A strict-correlation bound on the ground state of four electrons hopping on 10 sites of a face-centred cubic lattice

A finite lattice model has four spin-polarized electrons, at most one per site. With coordinates in units of 1/√2, the sites are A (1,1,0), B (1,0,1), C (0,1,1), D (2,1,1), E (1,2,1), F (2,0,2), G (1,1,2), H (0,2,2), J (2,2,2), K (0,1,3). The softened Coulomb pair energy 120/√(r² + 2) is rounded to w = 69, 60, 54, 49, 45 at squared distances r² = 1, 2, 3, 4, 5. An attraction −w to each of B, F and K (−100 on the site itself) gives the rounded site energies v = A −168, B −223, C −183, D −187, E −168, F −223, G −207, H −172, J −168, K −208. With n_i counting the particles on site i, the Hamiltonian is Ĥ = T + Σ v_i n_i + W, where W is the total repulsion and T hops with amplitude −t = −30 along the bonds AB, AC, AD, AE, BC, BD, BF, BG, CE, CG, CH, DE, DF, DG, DJ, EG, EH, EJ, FG, GH, GJ, GK, HK. E₀ is its lowest eigenvalue.

Bounds are rounded outwards (lower ones down, upper ones up). Gaps come from the printed numbers.

The pair energies are
   B  C  D  E  F  G  H  J  K
A 69 69 69 69 54 60 54 54 45
B    69 69 60 69 69 54 54 54
C       60 69 54 69 69 54 60
D          69 69 69 54 69 49
E             54 69 69 69 54
F                69 49 60 54
G                   69 69 69
H                      60 69
J                         54

Upper bounds. Without hopping, a best configuration (list of occupied sites) is ABFK, with repulsion 69 + 54 + 45 + 69 + 54 + 54 = 345 and site energy −822, so E₀ ≤ −477. A trial vector from diagonalizing 210 states gives E₀ ≤ −675.791, with ⟨n⟩ = A 0.27, B 0.55, C 0.33, D 0.28, E 0.31, F 0.68, G 0.26, H 0.24, J 0.39, K 0.69. Gaps are relative to the 198.791 that hopping gains.

Lower bounds. For any potential u, Ĥ = (T + Σ (v_i + u_i) n_i) + (W − Σ u_i n_i). The first part describes free fermions, and is at least the sum of its lowest filled levels, which are rounded down here. The second is classical, and is at least its minimum over the 210 configurations.
1. Take u = 0. The filled levels sum to −346.114 − 248.953 − 227.476 − 214.406 = −1036.949. The classical minimum is 321, at AFJK. So E₀ ≥ −715.949 (gap 20%).
2. Take u = −v, which leaves bare hopping. The filled levels sum to −152.196 − 50.115 − 32.645 − 27.817 = −262.773. The classical minimum is 345 − 822 = −477, at ABFK (tied with BCFK, BDFK, BEFK, BFGK, BFHK and BFJK). So E₀ ≥ −739.773 (gap 32%).
3. Take the mean field of the trial occupations, Σ_{j≠i} w_ij ⟨n_j⟩, rounded and shifted: u = (35, 31, 44, 52, 45, 13, 72, 42, 29, 0). The filled levels sum to −303.967 − 228.684 − 206.060 − 180.761 = −919.472. The classical minimum is 375 − 201 = 174, at ADGH. So E₀ ≥ −745.472 (gap 35%).
4. Maximize over u, which is Kohn–Sham theory with the strictly correlated functional, and round: u = (3, 21, 18, 22, 18, 12, 39, 7, 12, 0). The filled levels sum to −325.254 − 238.322 − 217.145 − 197.963 = −978.684. The classical minimum is 330 − 36 = 294, at ABJK (tied with 13 others). So E₀ ≥ −684.684 (gap 4.5%).

Before u is rounded, mixtures of the free ground states and of the classical minima share one density, A 0.28, B 0.57, C 0.33, D 0.29, E 0.31, F 0.66, G 0.28, H 0.25, J 0.36, K 0.66 (uncertified; rounding makes them total 3.99). The determinant of the filled levels is itself a trial state, with energy at most −675.1. The gap of 8.893 has two sources: the trial vector lies 0.547 above step 4's sum of levels and 8.346 above its classical minimum. Eight of the vector's likeliest configurations are
configuration | repulsion W | Σu | W − Σu above its minimum | probability
BEFK | 60 + 69 + 54 + 54 + 54 + 54 = 345 | 51 | 0 | 0.063
BFJK | 69 + 54 + 54 + 60 + 54 + 54 = 345 | 45 | 6 | 0.051
CFJK | 54 + 54 + 60 + 60 + 54 + 54 = 336 | 42 | 0 | 0.047
AFJK | 54 + 54 + 45 + 60 + 54 + 54 = 321 | 27 | 0 | 0.038
BDFK | 69 + 69 + 54 + 69 + 49 + 54 = 364 | 55 | 15 | 0.035
CEFK | 69 + 54 + 60 + 54 + 54 + 54 = 345 | 48 | 3 | 0.031
BFGK | 69 + 69 + 54 + 69 + 54 + 69 = 384 | 72 | 18 | 0.031
AEFK | 69 + 54 + 45 + 54 + 54 + 54 = 330 | 33 | 3 | 0.024

Changing the hopping, with u optimized anew and each gap relative to that hopping's gain:
t | E₀ ≥, with u = 0 | E₀ ≥, best u | E₀ ≤ | gap
1 | −540.4 | −481.371 | −481.312 | 1.4%
5 | −547.8 | −501.89 | −500.64 | 5.3%
15 | −600.8 | −567.81 | −561.27 | 7.8%
30 | −716.0 | −684.684 | −675.791 | 4.5%
50 | −885.3 | −852.99 | −843.42 | 2.6%
100 | −1319.3 | −1285.93 | −1275.51 | 1.3%